Casimir inequalities for the spin-(2, 1, 5/2) Heisenberg period-three chain

Each cell n ∈ ℤ has spins aₙ, bₙ and cₙ of lengths 2, 1 and 5/2 (ħ = 1), and

H = Σₙ [2 aₙ·bₙ + 3 bₙ·cₙ − cₙ·aₙ₊₁].

Bound the ground-state energy per cell, e, in exact rationals by adding angular momenta.

Bounds and percentage ranges are rounded outwards (lower ends down, upper ends up), but a fraction's decimal after ≈ is rounded to the nearest. The gap and percentages come from the printed bounds.

Averaged over n, let x = ⟨aₙ·bₙ⟩, y = ⟨bₙ·cₙ⟩ and z = ⟨cₙ·aₙ₊₁⟩, so that e = 2x + 3y − z. A block here is two groups of spins, with one coupling inside each and one between them. The pairs in a group of total length A add up to [A(A + 1) − Σs(s + 1)]/2, and groups of lengths A ≥ B have a scalar product in [−B(A + 1), AB]. A block's lowest level is a linear inequality on the means, and a linear program combines these.

Single bonds give x ≥ −3, y ≥ −7/2 and z ≤ 5, so e ≥ −6 − 21/2 − 5 = −43/2 = −21.5.

Blocks of three spins:
- b₁·(a₁ + c₁) ≥ −1×(9/2 + 1), so x + y ≥ −11/2 (the last optimum had −13/2).
Then e = 2(x + y) + y − z ≥ −11 − 7/2 − 5 = −39/2 = −19.5. An optimal point is x = −2, y = −7/2, z = 5. Such blocks of four, five or six gain nothing in x, y and z alone.

All two-group blocks of up to six among seven consecutive spins (ordered a₁, b₁, c₁, a₂, …), with 18 unknowns, stay at −39/2.

From above, take products of blocks in which two groups at full length are coupled to their least total spin. The projection theorem gives the moments, and a bond between blocks has their product. Periods of 1, 2 and 3 cells were searched.
- Single spins, repeated every cell: point a₁, c₁ up and b₁ down. Then x = −2, y = −5/2 and z = 5, so e ≤ −33/2 = −16.5.
- Pairs, repeated every cell: couple c₁ with b₁ to total spin 3/2, pointing up, so that ⟨b₁·c₁⟩ = −7/2, ⟨cᶻ₁⟩ = 21/10 and ⟨bᶻ₁⟩ = −3/5; point a₁ up. Then x = −6/5, y = −7/2 and z = 21/5, so e ≤ −171/10 = −17.1.
- Up to five spins, repeated every cell: couple a₁ + c₁ (spin 9/2) with b₁ to total spin 7/2, pointing up, so that ⟨a₁·b₁⟩ = −22/9, ⟨b₁·c₁⟩ = −55/18, ⟨aᶻ₁⟩ = 154/81, ⟨cᶻ₁⟩ = 385/162 and ⟨bᶻ₁⟩ = −7/9. Then x = −22/9, y = −55/18 and z = 29645/6561, so e ≤ −243727/13122 ≈ −18.5739.

Numerically, locally translation-invariant density matrices on 6 spins certify e ≥ −18.8056 (4 s for the best cluster tried), and a matrix-product state of bond dimension 16 certifies e ≤ −18.7982 (1 s). The gap between the rational bounds −39/2 and −243727/13122 is 0.926, about 4.9% of |e| ≈ 18.7982. By the numerical bounds, the rational lower bound's own error is 74 to 76% of that gap.

The matrix-product state has x = −2.238, y = −3.193 and z = 4.743 (uncertified). Its excess over −39/2 is the sum of each inequality's slack times its multiplier:

inequality | slack | multiplier | product
x + y ≥ −11/2 | 0.069 | 2 | 0.138
y ≥ −7/2 | 0.307 | 1 | 0.307
z ≤ 5 | 0.257 | 1 | 0.257

These products, from the rounded means, add up to 0.702.